Choosing moments to bound the energy of a C₁₄H₁₄ hydrocarbon with one hexagon in the Pariser–Parr–Pople model

The molecule is C₁₄H₁₄, with the SMILES C=CC=C1C=C(C(=C)C=C)C=CC1=C. Its 14 carbons, numbered in that order, have one π orbital each, and the 14 bonds are 1–2–…–8, 9–10, 11–12–13–14, 4–13, 6–11 and 7–9. The Hamiltonian is H = −t Σ hᵢⱼ + U Σ nᵢ↑nᵢ↓ + Σ Vᵢⱼ(nᵢ − 1)(nⱼ − 1), where hᵢⱼ = Σσ (c†ᵢσ cⱼσ + h.c.) hops along a bond. Here t = 2.4 eV and U = 11.26 eV. The geometry is idealized as flat, with bonds of 1.4 Å, regular rings, radial bonds from the rings and 120° angles in the chains; 1–2–3–4, 2–3–4–13, 5–6–7–9 and 6–7–9–10 are trans. The last sum has each pair of atoms once. At r Å apart, Vᵢⱼ is Ohno's form U/√(1 + (Ur/14.4)²) rounded to 0.01 eV, which at the shortest distances gives 7.59 eV at 1.40 Å, 5.25 eV at 2.425 Å and 4.68 eV at 2.80 Å.

E₀ is the lowest energy of this finite lattice model with 14 π electrons. Which of nine families of constraints raise a lower bound on it most cheaply?

Bounds are rounded outwards (lower ones down, upper ones up), and in the table of candidates, shares between 1.5% and 2% are rounded down. Unless stated otherwise, gaps and percentages come from the printed numbers.

The Hückel levels are ±5.575, ±4.539, ±3.615, ±2.784, ±2.400, ±1.454 and ±0.516 eV, so 14 free electrons close a shell below a gap of 1.032 eV, at a total of −41.77 eV. With the interaction, the best determinant found, which breaks spin symmetry with |n↑ − n↓| up to 0.66, gives E₀ ≤ −27.679 eV, and a matrix-product state of bond dimension 200 gives E₀ ≤ −29.705 eV. Their difference, 2.026 eV, serves as the correlation energy.

A ground state makes the matrix ⟨A†B⟩ positive semidefinite for A, B in any list of operators, and has ⟨A†(Σnᵢ − 14)⟩ = 0, so the least ⟨H⟩ under these conditions is a lower bound. The first list has 1, cᵢσ, nᵢ, nᵢ↑nᵢ↓, cᵢ↑cᵢ↓, the spins Sᵢ and their adjoints. Averaging over spin rotations and particle–hole conjugation leaves 427 unknown moments, and the bound is −41.766 eV, which up to rounding is no better than dropping the interaction. No state has the optimal moments found. They make atom 9 empty, single and double with probabilities p₀ = 0.000, p₁ = 1.000 and p₂ = 0.000, for which Cauchy–Schwarz limits √(⟨h₇₉⟩² + ⟨h₉,₁₀⟩²) to √(8p₁)(√p₀ + √p₂) = 0.00, yet they have √(0.824² + 1.814²) = 1.99.

At atom 4 the equations of motion are
  [c₄↑, H] = −2.4c₃↑ − 2.4c₅↑ − 2.4c₁₃↑ + 11.26n₄↓c₄↑ + φc₄↑,
  [n₄↓c₄↑, H] = 11.26n₄↓c₄↑ + φn₄↓c₄↑ − 2.4(n₄↓c₃↑ − S⁻₄c₃↓ + c†₃↓c₄↑c₄↓) − 2.4(n₄↓c₅↑ − S⁻₄c₅↓ + c†₅↓c₄↑c₄↓) − 2.4(n₄↓c₁₃↑ − S⁻₄c₁₃↓ + c†₁₃↓c₄↑c₄↓),
where φ = 7.59(n₃ − 1) + 7.59(n₅ − 1) + 7.59(n₁₃ − 1) + 5.25(n₂ − 1) + … is the potential of the other atoms.
They suggest some of these nine candidates, each taken together with adjoints, spin-rotated images and i ↔ j:
- Hubbard operators: nᵢ↓cᵢ↑ on the 14 atoms
- bond hops: c†ᵢσ cⱼσ′ on the 14 bonds
- spin-dressed electrons: Sᶻᵢcⱼ↑ + S⁻ᵢcⱼ↓ on the 14 bonds
- pair-dressed holes: c†ⱼ↓cᵢ↑cᵢ↓ on the 14 bonds
- electron triples: cᵢ↑cᵢ↓cⱼ↑ on the 14 bonds
- assisted hops: Σσ (nᵢ,−σ − ½)c†ᵢσ cⱼσ on the 14 bonds
- distant spin dressings: Sᶻᵢcₖ↑ + S⁻ᵢcₖ↓ on the 18 pairs i, k two bonds apart
- distant hops: c†ᵢσ cₖσ′ on the 18 pairs i, k two bonds apart
- two-site density matrices: ρ ⪰ 0 on the 14 bonds

Each round tries every candidate left. The table gives the share of the remaining gap that it closes, and in brackets the moments that it adds. Of those that close at least 2% and a third of the round's largest share, the best per added moment is kept. A row ends when its family is kept, and too large means over 3500 moments. We stop after six rounds. Figures for sets whose bounds aren't printed use unrounded values.

candidate | round 1 | round 2 | round 3 | round 4 | round 5 | round 6
Hubbard operators | 52% (133)
bond hops | 82% (514) | 66% (514)
spin-dressed electrons | 0% (346) | 8% (500) | 16% (482) | 16% (438)
pair-dressed holes | 31% (314) | 1.8% (482) | 10% (446) | 4% (446) | 21% (774) | 16% (774)
electron triples | 0% (214) | 9% (200) | 0.4% (182) | 2% (182) | 4% (182) | 1% (182)
assisted hops | 30% (1042) | 2% (1028) | 7% (992) | too large | too large | too large
distant spin dressings | 0% (504) | 8% (720) | 12% (720) | 9% (648) | 12% (1044) | 10% (1044)
distant hops | 0% (1002) | 0.3% (966) | 40% (880)
two-site density matrices | 25% (14) | 9% (0) | 4% (0) | 1% (0) | 7% (0)

round | added | moments | largest block | seconds for the kept set | E₀ ≥ | gap/correlation energy
1 | Hubbard operators | 560 | 28 | 0.3 | −35.492 | 286%
2 | bond hops | 1074 | 29 | 1.2 | −31.686 | 98%
3 | distant hops | 1954 | 47 | 6.1 | −30.895 | 59%
4 | spin-dressed electrons | 2392 | 56 | 8.5 | −30.700 | 49%
5 | two-site density matrices | 2392 | 56 | 10 | −30.634 | 46%
6 | pair-dressed holes | 3166 | 84 | 18 | −30.487 | 39%

The distant hops work together with the bond hops: they raise the bound by 0.020 eV in round 2, but by 0.791 eV in round 3. Once the Hubbard operators are in, the gain from pair-dressed holes falls from 3.783 eV to 0.104 eV. Leaving one family out of the final set multiplies its gap by 1.11 (Hubbard operators), 4.9 (bond hops), 1.36 (distant hops), 1.45 (spin-dressed electrons), 1.00 (two-site density matrices) and 1.19 (pair-dressed holes).

Here are some uncertified moments of the optima found, beside the trial state's. Some spin correlations are left out.

moment | round 1 | round 2 | round 6 | trial state
⟨n₁↑n₁↓⟩ | 0.104 | 0.131 | 0.137 | 0.145
⟨n₂↑n₂↓⟩ | 0.202 | 0.184 | 0.181 | 0.186
⟨n₃↑n₃↓⟩ | 0.170 | 0.158 | 0.160 | 0.167
⟨n₄↑n₄↓⟩ | 0.226 | 0.200 | 0.197 | 0.203
⟨n₅↑n₅↓⟩ | 0.192 | 0.170 | 0.175 | 0.188
⟨h₁₂⟩ | 1.466 | 1.519 | 1.513 | 1.596
⟨h₂₃⟩ | 1.211 | 1.085 | 1.041 | 0.945
⟨h₃₄⟩ | 1.112 | 1.173 | 1.171 | 1.226
⟨h₄₅⟩ | 1.162 | 1.134 | 1.065 | 0.985
⟨h₄,₁₃⟩ | 0.899 | 0.896 | 0.860 | 0.823
⟨S₁·S₂⟩ | – | – | −0.363 | −0.390
⟨S₂·S₃⟩ | – | – | −0.197 | −0.151
⟨S₃·S₄⟩ | – | – | −0.236 | −0.242
⟨S₄·S₅⟩ | – | – | −0.182 | −0.143

The mean occupations per one-electron orbital, each rounded on its own, are:

level | round 1 | round 2 | round 6 | trial state
−5.575 | 1.998 | 1.992 | 1.986 | 1.979
−4.539 | 1.996 | 1.986 | 1.971 | 1.961
−3.615 | 1.988 | 1.978 | 1.954 | 1.950
−2.784 | 1.984 | 1.966 | 1.931 | 1.935
−2.400 | 1.972 | 1.955 | 1.912 | 1.918
−1.454 | 1.872 | 1.865 | 1.859 | 1.878
−0.516 | 1.507 | 1.577 | 1.653 | 1.663
0.516 | 0.493 | 0.423 | 0.347 | 0.338
1.454 | 0.128 | 0.135 | 0.141 | 0.122
2.400 | 0.028 | 0.045 | 0.088 | 0.082
2.784 | 0.016 | 0.034 | 0.069 | 0.065
3.615 | 0.012 | 0.022 | 0.046 | 0.050
4.539 | 0.004 | 0.014 | 0.029 | 0.039
5.575 | 0.002 | 0.008 | 0.014 | 0.021

With the multipliers checked in interval arithmetic, the families kept give −30.487 ≤ E₀ ≤ −29.705 eV. For the plain Hubbard model on the same graph, in units of t, here is the bracket with the first list and Hubbard operators, and the share of it that one more family closes.

model | Hubbard, U = 1t | Hubbard, U = 2t | Hubbard, U = 4t
E₀ ≤ | −14.207 | −11.610 | −7.978
E₀ ≥ | −14.447 | −12.261 | −9.229
bond hops | 0% | 2% | 4%
spin-dressed electrons | 53% | 55% | 54%
pair-dressed holes | 12% | 9% | 7%
electron triples | 0% | 0% | 0%
assisted hops | 0% | 0% | 0%
distant spin dressings | 44% | 37% | 29%
distant hops | 0% | 0% | 0%
two-site density matrices | 0% | 0% | 0%